Weighted clusters for the spin-1/2 Heisenberg model on a modulated body-centred cubic lattice, J = (−1, 0.5)

Spins 1/2 sit on an infinite body-centred cubic lattice with a periodic pattern of couplings. Its 3D cell has four sites (A1 to A4), and A2(1,0,0) is A2 shifted by (1,0,0) cells. Each cell's 16 bonds form two symmetry classes:
class 1, J₁ = −1: A1–A2, A1–A2(1,0,0), A1–A4, A1–A4(−1,0,0), A2–A3, A2–A3(−1,0,0), A3–A4, A3–A4(−1,0,0) (making one-dimensional strands)
class 2, J₂ = 0.5: A1–A2(0,0,1), A1–A2(1,0,1), A1–A4(0,1,0), A1–A4(−1,1,0), A2–A3(0,1,0), A2–A3(−1,1,0), A3–A4(0,0,−1), A3–A4(−1,0,−1) (making one-dimensional strands)
H = Σ J Sᵢ·Sⱼ counts each bond once, with ħ = 1. Bound the ground-state energy per site, e.

Bounds are rounded outwards (lower ones down, upper ones up), and a tiny safety margin can shift even round values. Unless stated otherwise, gaps and percentages come from the printed numbers.

Let c₁, c₂ be the means of ⟨S·S⟩ over each class. Then e = −2c₁ + c₂. Adding angular momenta shows −c₁ ≥ −1/4 on a bond and 4c₂ ≥ −3/2 on a four-arm star (A1, A2(0,0,1), A4(0,1,0), A2(1,0,1), A4(−1,1,0)). Multiplying by 2 and 0.25 and summing gives e ≥ −0.8750.

Any state bounds e from above. These repeat a unit along the given cell vectors, perhaps with commuting or disjoint gates on top, so that interval arithmetic can evaluate them on the infinite lattice.
optimized unit | repeated by | e ≤
eight unentangled spins | (1,0,0) (0,1,1) (0,1,−1) | −0.75 + 10⁻⁶
eight spins with 32 commuting gates exp(−iθSᶻSᶻ), one a bond, in local axes | (1,0,0) (0,1,1) (0,1,−1) | −0.7724
one 16-site cluster | (2,0,0) (1,1,−1) (0,1,1) | −0.7675
one 16-site cluster joined by four 4-site gates | (2,0,0) (1,1,−1) (0,1,1) | −0.7736

For Anderson's cluster bound, spread one cell's total couplings, −8 for c₁ and 4 for c₂, over the matching terms in a cluster, to make an operator W. Averaged over its symmetry copies, ⟨W⟩ = 4e in the ground state, so e ≥ λ/4 for its lowest eigenvalue λ. The weights can be tuned, and other terms added with weights that cancel over equivalent places, since neither changes that average. These are six of 50 clusters tried with tuned weights, each the best trade-off of bound and simplicity in its size range, except V, picked as a weaker contrast:
I, a square with one of its 22 neighbours: A1, A2, A1(−1,0,0), A2(0,0,1), A4(−1,1,0)
II, a class-2 square with four of its 20 neighbours: A1, A2(0,0,1), A1(−1,0,0), A4(−1,1,0), A3(0,1,0), A3(0,0,1), A3(−1,1,0), A3(−1,0,1)
III, a class-2 square with four of its 20 neighbours and two further sites: A1, A2(0,0,1), A1(−1,0,0), A4(−1,1,0), A2, A4(−1,0,0), A3(0,1,1), A3(−1,1,1), A2(0,1,1), A4(−1,1,1)
IV, A1 with its eight neighbours and four further sites: A1, A2, A4, A2(1,0,0), A4(−1,0,0), A3, A2(0,0,1), A4(0,1,0), A2(1,0,1), A4(−1,1,0), A3(0,1,1), A1(1,0,0), A1(−1,0,0)
V, A1 with its eight neighbours and four further sites: A1, A2(0,0,1), A4(0,1,0), A2(1,0,1), A4(−1,1,0), A1(1,0,0), A1(−1,0,0), A1(0,1,0), A1(0,0,1), A2, A4, A2(1,0,0), A4(−1,0,0)
VI, A1 with its eight neighbours and six further sites: A1, A2, A4, A2(1,0,0), A4(−1,0,0), A3, A2(0,0,1), A4(0,1,0), A2(1,0,1), A4(−1,1,0), A3(0,1,1), A1(1,0,0), A1(−1,0,0), A3(0,1,0), A3(0,0,1)

The table has certified lower bounds on e, with the number of free weights in brackets. The gap is from a row's best bound to the best trial state's energy, relative to that energy's magnitude, 0.7736.
cluster | sites | bonds by class | equal weights | tuned weights | added pair terms | added four-site terms | gap | seconds
I | 5 | 2+4 | −0.9254 | −0.9254 (1) | none free | none free | 20% | <0.1
II | 8 | 4+4 | −0.8719 | none free | −0.8719 (1) | none free | 13% | 0.2
III | 10 | 8+8 | −0.8328 | none free | −0.8328 (1) | none free | 7.7% | 0.3
IV | 13 | 12+12 | −0.8404 | −0.8260 (4) | −0.8189 (10) | not run | 5.9% | 0.8
V | 13 | 12+8 | −0.8556 | −0.8395 (3) | −0.8343 (7) | not run | 7.8% | 0.6
VI | 15 | 16+16 | −0.8359 | −0.8245 (6) | −0.8182 (18) | not run | 5.8% | 10
On VI, tuned weights close 18% of the gap from −0.8359 and added pair terms 10%.

Number the sites of IV from 1 to 13. Each row's terms share its weight evenly.
for | terms | equal weight | mean in a ground state of that W | tuned weight
c₁ | 1–2, 1–3, 1–4, 1–5 | −8/3 | 0.242 | −6.9
c₁ | 2–6, 3–6, 4–6, 5–6 | −8/3 | 0.249 | −0.9
c₁ | 2–13, 3–12, 4–12, 5–13 | −8/3 | 0.239 | −0.2
c₂ | 1–7, 1–8, 1–9, 1–10 | 4/3 | −0.317 | 2.9
c₂ | 7–11, 8–11, 9–11, 10–11 | 4/3 | −0.361 | 0.6
c₂ | 7–13, 8–12, 9–12, 10–13 | 4/3 | −0.384 | 0.5
Equal weights let c₂ be −0.384 on 7–13 but −0.317 on the equivalent 1–7. Tuning gives these two terms the weights 0.13 and 0.73, and both means become −0.337 in a mixture of the tuned W's lowest states. For total Sᶻ = 1/2, 3/2, 5/2, 7/2, 9/2, W's lowest levels are −3.3042, −3.3042, −3.3042, −2.9873, −2.5456, and no other sector goes below the least of them. With these rounded weights, interval Cholesky factorization proves W ≥ −3.3042, so e ≥ −0.8261. The table's −0.8260 comes from a separate certificate, with the weights tuned to seven decimals.

That optimum still tells apart operators that the lattice makes equivalent. Added terms equalize the sets (a), (b) and (c) in turn, each the best of up to four tried, using four of the six further free weights.
set | added terms | mean just before its turn | weight
(a) | S·S on 1–6 | 0.229 | −1.03
(a) | S·S on 2–5, 3–4 | 0.250 | 1.03
(b) | S·S on 1–12, 1–13 | 0.241 | −2.08
(b) | S·S on 2–4, 3–5 | 0.248 | 0.84
(b) | S·S on 7–9, 8–10 | 0.244 | 1.24
(c) | S·S on 2–3, 4–5 | 0.250 | 0.84
(c) | S·S on 6–12, 6–13 | 0.246 | −0.84
The six earlier weights are now −8.8, 0.8, 0, 3.1, 0.54, 0.36. With this rounding, W ≥ −3.2754, so e ≥ −0.8189, a gain of 0.0072. With unrounded weights, the three steps bring 87%, 9% and 4% of the gain.

The best lower bound is the table's entry for VI with added pair terms, whose certificate isn't printed. So −0.8182 ≤ e ≤ −0.7736, which is 0.0236 to 0.0682 below the unentangled state's −0.75. Quantum Monte Carlo on 1152 sites at temperature 1/40 gives an uncertified −0.7786 ± 0.0002, 89% of the way from the lower bound to the upper.
uncertified mean | optimum of cluster VI | best trial state | difference × coefficient in e
c₁ | 0.2458 | 0.2416 | 0.0084
c₂ | −0.3270 | −0.2904 | 0.0366
The last column adds up to 0.0450, which differs from cluster VI's gap of 0.0446 as its optimum's means are only approximate.

Retuning cluster IV, without added terms, at other values of J₂ gives these bounds, beside its uncertified means:
J₂ | e ≥ | c₁ | c₂
−0.1 | −0.5501 | 0.25 | 0.25
0.1 | −0.5625 | 0.25 | −0.32
0.3 | −0.6925 | 0.25 | −0.33
0.7 | −0.9615 | 0.24 | −0.34
0.9 | −1.0982 | 0.24 | −0.34
1.3 | −1.3748 | 0.23 | −0.35
Used as a trial state at another J₂, the original ground state has energy e + (2c₂)(J₂ − 0.5), which can't be below that row's bound. Since e ≤ −0.7736, J₂ = 1.3 gives c₂ ≥ (−1.3748 + 0.7736)/1.6 ≥ −0.376 and J₂ = 0.1 gives c₂ ≤ (−0.5625 + 0.7736)/(−0.8) ≤ −0.263.